XY tree of six spins with a uniform cavity mode

With Pauli matrices X, Y, Z, and no cut-off on the quanta, whose energy is the unit,
H = h + a†a + gV(a + a†), g = 0.2,
h = 0.5(Z₁ + Z₂ + Z₃ + Z₄ + Z₅ + Z₆) − 0.25(X₁X₂ + Y₁Y₂ + X₂X₃ + Y₂Y₃ + X₃X₄ + Y₃Y₄ + X₃X₅ + Y₃Y₅ + X₃X₆ + Y₃Y₆),
V = X₁ + X₂ + X₃ + X₄ + X₅ + X₆.
Enclose the lowest energy E.

Bounds are rounded outwards (lower ones down, upper ones up). Gaps come from the printed numbers.

h has the lowest level −3.037. With |A|² = A†A, dropping |a + gV|² leaves h − 0.04V² ≥ −3.775, where
V² = 6 + 2(X₁X₂ + X₁X₃ + X₁X₄ + X₁X₅ + X₁X₆ + X₂X₃ + X₂X₄ + X₂X₅ + X₂X₆ + X₃X₄ + X₃X₅ + X₃X₆ + X₄X₅ + X₄X₆ + X₅X₆).
The bound ignores the commutators
C = [h, V] = i(Y₁ + Y₂ + Y₃ + Y₄ + Y₅ + Y₆) + 0.5i(Y₁Z₂ + Z₁Y₂ + Y₂Z₃ + Z₂Y₃ + Y₃Z₄ + Z₃Y₄ + Y₃Z₅ + Z₃Y₅ + Y₃Z₆ + Z₃Y₆),
D = [V, C] = −2(Z₁ + Z₂ + Z₃ + Z₄ + Z₅ + Z₆) + 2(Y₁Y₂ − Z₁Z₂ + Y₂Y₃ − Z₂Z₃ + Y₃Y₄ − Z₃Z₄ + Y₃Y₅ − Z₃Z₅ + Y₃Y₆ − Z₃Z₆),
C†C = 8.5 + Z₁ + Z₄ + Z₅ + Z₆ + 2Z₂ + 4Z₃ + 0.5(X₁X₂ + Z₁Z₃ + X₂X₃ + Z₂Z₄ + Z₂Z₅ + Z₂Z₆ + X₃X₄ + X₃X₅ + X₃X₆ + Z₄Z₅ + Z₄Z₆ + Z₅Z₆) + 2(Y₁Y₂ + Y₁Y₄ + Y₁Y₅ + Y₁Y₆ + Y₂Y₃ + Y₃Y₄ + Y₃Y₅ + Y₃Y₆) + 2.5(Y₁Y₃ + Y₂Y₄ + Y₂Y₅ + Y₂Y₆ + Y₄Y₅ + Y₄Y₆ + Y₅Y₆) + Y₁Y₂Z₃ + Z₁Y₂Y₃ + Y₁Z₂Y₄ + Z₁Y₂Y₄ + Y₁Z₂Y₅ + Z₁Y₂Y₅ + Y₁Z₂Y₆ + Z₁Y₂Y₆ + Y₁Y₃Z₄ + Y₁Z₃Y₄ + Y₁Y₃Z₅ + Y₁Z₃Y₅ + Y₁Y₃Z₆ + Y₁Z₃Y₆ + Y₂Y₃Z₄ + Z₂Y₃Y₄ + Y₂Y₃Z₅ + Z₂Y₃Y₅ + Y₂Y₃Z₆ + Z₂Y₃Y₆ + Y₃Y₄Z₅ + Y₃Z₄Y₅ + Y₃Y₄Z₆ + Y₃Z₄Y₆ + Y₃Y₅Z₆ + Y₃Z₅Y₆ + 2(Y₁Z₂Y₃ + Y₂Z₃Y₄ + Y₂Z₃Y₅ + Y₂Z₃Y₆ + Z₃Y₄Y₅ + Z₃Y₄Y₆ + Z₃Y₅Y₆) + 0.5(Y₁Z₂Y₃Z₄ + Y₁Z₂Z₃Y₄ + Z₁Y₂Y₃Z₄ + Z₁Y₂Z₃Y₄ + Y₁Z₂Y₃Z₅ + Y₁Z₂Z₃Y₅ + Z₁Y₂Y₃Z₅ + Z₁Y₂Z₃Y₅ + Y₁Z₂Y₃Z₆ + Y₁Z₂Z₃Y₆ + Z₁Y₂Y₃Z₆ + Z₁Y₂Z₃Y₆).

Eigenstates have ⟨[H, Va]⟩ = ⟨(C − V)a − gV²⟩ = 0. Adding cg times this and its adjoint turns the square into |a + g(1 − c)V − gcC|², and leaves h − g²[(1 + c²)V² − c(1 − c)D + c²C†C]. Its lowest level, a lower bound on E for any c, is at least −3.766 at c = 0.03, −3.761 at 0.05, −3.754 at 0.1, −3.755 at 0.15 and −3.763 at 0.2 (near the best of eleven values tried, 20 ms in all). For c = 0.1 the operator is
h − 0.0404V² + 0.0036D − 0.0004C†C.

The adiabatic bound works with the coordinate q = (a + a†)/2 instead. The zero-point energy of an oscillator of frequency κ gives a†a ≥ (1 − κ²)q² − (1 − κ)/2, and what is left can be minimized at each q. The lowest level of h + 0.4qV is concave in q, so it lies above its chords, and its slope is at most 2.4 in size. At q = 0, ±0.2, …, ±1.4 it is at least −3.038, −3.251, −3.545, −3.879, −4.242, −4.625, −5.024, −5.435. With κ = 0.25 the worst piece is −2.63 − 1.995q + 0.9375q² − 0.375, at q ≈ 1.064, so E ≥ −4.067. A finer and wider grid gives −4.065 at κ = 0.25, and a coherent state at q = 0.95 gives E ≤ −3.624.

Ritz gives −3.407 with 1 quantum, −3.568 with 2, −3.666 with 4 and −3.677454 with 8. From below, E ≥ x if every 64×64 pivot Fₙ = h + n − x − (n + 1)g²VFₙ₊₁⁻¹V is positive, where a completed square shows Fₙ ≥ n/2 for large n. With that and Ritz at 19 quanta, E is in [−3.6774703, −3.6774702] (80 ms). Relative to the shift from h's level (≈ 0.640) the gaps are 15% (square), 12% (commutator) and 61% (adiabatic).

uncertified means | h | V² | D | C†C
lowest level at c = 0 | −2.86 | 22.87 | 9.01 | 3.68
at c = 0.1 | −2.84 | 23.30 | 8.74 | 3.73
Ritz state, with ⟨a†a⟩ ≈ 0.85 | −2.73 | 24.22 | 7.46 | 6.20

As g varies, with the lower bounds on the left:
g | square | commutator (c) | adiabatic (κ) | E | coherent state
0.05 | −3.074 | −3.071 (0.2) | −3.162 (0.85) | [−3.065, −3.064] | −3.039
0.1 | −3.191 | −3.181 (0.2) | −3.360 (0.65) | [−3.155, −3.154] | −3.096
0.15 | −3.410 | −3.391 (0.15) | −3.642 (0.4) | [−3.338, −3.337] | −3.264
0.2 | −3.775 | −3.754 (0.1) | −4.065 (0.25) | [−3.678, −3.677] | −3.624
0.3 | −5.144 | −5.128 (0.05) | −5.528 (0.1) | [−5.069, −5.068] | −5.048
0.4 | −7.428 | −7.417 (0.03) | −7.856 (0.05) | [−7.377, −7.376] | −7.365